A particle in a polyomino of 15 squares

· A B · ·
· C D E ·
F G H I J
K L M N O

A to O are unit squares. Bound the lowest eigenvalue λ of the continuum −∇² in the lettered region, with ψ = 0 on its walls. Where is the coarse lower bound's slack?

Bounds are rounded outwards (lower ones down, upper ones up). Gaps come from the printed bounds.

Enlarging the region lowers λ, so the enclosing 5×4 box gives λ ≥ π²(1/25 + 1/16) ≥ 1.011. Rounding it into a disc of the same area 15 also lowers it (Faber–Krahn), so λ ≥ 2.4048²π/15 ≥ 1.211. Along a wall-to-wall chord of length ℓ, the kinetic energy is at least π²/ℓ² per unit probability. Summed over the axis-parallel chords through a point, 1/ℓ² is 1/25 + 1/16 = 41/400 in G, H, L and M; 1/25 + 1/9 = 34/225 in I and N; 1/16 + 1/9 = 25/144 in C and D; 1/9 + 1/9 = 2/9 in E; 1/25 + 1/4 = 29/100 in F, J, K and O; 1/16 + 1/4 = 5/16 in A and B. So λ ≥ 41π²/400 ≥ 1.011.

The inscribed 3×3 rectangle CDEGHILMN gives λ ≤ 2π²/9 ≤ 2.194. A better trial state mixes the normalized ground states of three rectangles, each extended by zero: u₁ on CDEGHILMN (3×3, level 2.194), u₂ on FGHIJKLMNO (5×2, level 2.863) and u₃ on ABCDGHLM (2×4, level 3.085). Where they overlap, (∫uᵢuⱼ, ∫∇uᵢ·∇uⱼ) is (0.733, 1.10) for u₁u₂; (0.722, 1.24) for u₁u₃; (0.442, 0.448) for u₂u₃. These are rounded to the safe side, and ψ = 10u₁ + 5u₂ + 3u₃ has ∫ψ² ≥ 263.88 and ∫|∇ψ|² ≤ 516.58, so λ ≤ 1.958.

Hersch's method gives each shared edge its own number p, and adds p∫ψ² over that edge to the energy on one side and −p∫ψ² on the other, which changes nothing in total. Each square then separates into intervals with these Robin coefficients at their ends (∞ at walls), and λ is at least the lowest square's level. The table gives each interval's two coefficients and its ground state, with rounded constants and coordinates measured within the square, and adds up the exact levels, each rounded down.

square | x ends: ground state | y ends: ground state | level ≥
A | (∞, −0.51): sin(1.15x) | (−0.93, ∞): sin(0.455(1−y)) | 1.333 + 0.207 = 1.540
B | (0.51, ∞): sin(1.84(1−x)) | (−1.55, ∞): sinh(1.36(1−y)) | 3.389 − 1.843 = 1.546
C | (∞, −0.36): sin(1.30x) | (−0.57, 0.93): sinh(0.390(1−y) + 0.45) | 1.692 − 0.153 = 1.539
D | (0.36, 0.79): cos(1.01x − 0.34) | (−0.32, 1.55): sin(0.718(1−y) + 0.43) | 1.015 + 0.515 = 1.530
E | (−0.79, ∞): sin(0.777(1−x)) | (−0.67, ∞): sin(0.963(1−y)) | 0.604 + 0.927 = 1.531
F | (∞, −1.56): sinh(1.37x) | (0.54, ∞): sin(1.85(1−y)) | −1.881 + 3.438 = 1.557
G | (1.56, −0.33): sin(0.709x + 0.43) | (0.56, 0.57): cos(1.02y − 0.50) | 0.502 + 1.031 = 1.533
H | (0.33, 0.37): cos(0.813x − 0.39) | (0.64, 0.32): cos(0.932y − 0.60) | 0.660 + 0.869 = 1.529
I | (−0.37, 1.55): sin(0.657(1−x) + 0.40) | (0.55, 0.67): cos(1.05y − 0.48) | 0.431 + 1.103 = 1.534
J | (−1.55, ∞): sinh(1.36(1−x)) | (0.52, ∞): sin(1.85(1−y)) | −1.843 + 3.405 = 1.562
K | (∞, −0.9): sin(0.542x) | (∞, −0.54): sin(1.12y) | 0.294 + 1.259 = 1.553
L | (0.9, −0.26): sin(0.577x + 0.57) | (∞, −0.56): sin(1.10y) | 0.333 + 1.209 = 1.542
M | (0.26, 0.29): cos(0.725x − 0.34) | (∞, −0.64): sin(1.00y) | 0.525 + 1.005 = 1.530
N | (−0.29, 0.92): sin(0.547(1−x) + 0.54) | (∞, −0.55): sin(1.11y) | 0.299 + 1.234 = 1.533
O | (−0.92, ∞): sin(0.486(1−x)) | (∞, −0.52): sin(1.14y) | 0.236 + 1.309 = 1.545

Hence λ ≥ 1.529, set by H. Subdividing tightens this. Each row below uses the optimal p on its grid for the lower bound, and Rayleigh–Ritz with piecewise biquadratic functions for the upper one. Graded parts grow as 1:3:5:… from both ends.

parts per side | numbers p | functions | lower | upper | gap/upper | time
1 | 21 | 43 | 1.534 | 1.645 | 6.7% | 6 ms
2 equal | 102 | 205 | 1.577 | 1.633 | 3.4% | 20 ms
4 equal | 444 | 889 | 1.603 | 1.629 | 1.6% | 30 ms
8 equal | 1848 | 3697 | 1.615 | 1.627 | 0.74% | 0.1 s
8 graded | 1848 | 3697 | 1.6200 | 1.6261 | 0.38% | 0.1 s
16 graded | 7536 | 15073 | 1.6241 | 1.6259 | 0.11% | 1.0 s

The certificate's 1.529 closes 77% of the gap between Faber–Krahn's 1.211 and the upper bound 1.6259.

With undivided squares, the best p makes all 15 levels equal, and their Lagrange multipliers act as probabilities. On the best trial state the 15 inequalities have a total slack of 1.6259 − 1.534 ≈ 0.092. The shares, uncertified, are:

square | multiplier | trial probability | slack
H | 25.3% | 27.2% | 1.6%
G | 13.8% | 13.9% | 27.2%
D | 15.1% | 13.9% | 24.2%
I | 12.9% | 12.4% | 23.4%
M | 7.3% | 8.3% | 0.1%
C | 6.4% | 6.1% | 3.4%
L | 4.6% | 4.9% | 0.6%
N | 4.4% | 4.6% | 0.7%
E | 3.8% | 3.5% | 7.3%
B | 1.4% | 1.1% | 3.4%
F | 1.3% | 1.1% | 4.0%
J | 1.2% | 0.9% | 3.1%
A | 0.9% | 0.8% | 0.4%
K | 0.8% | 0.7% | 0.3%
O | 0.8% | 0.6% | 0.3%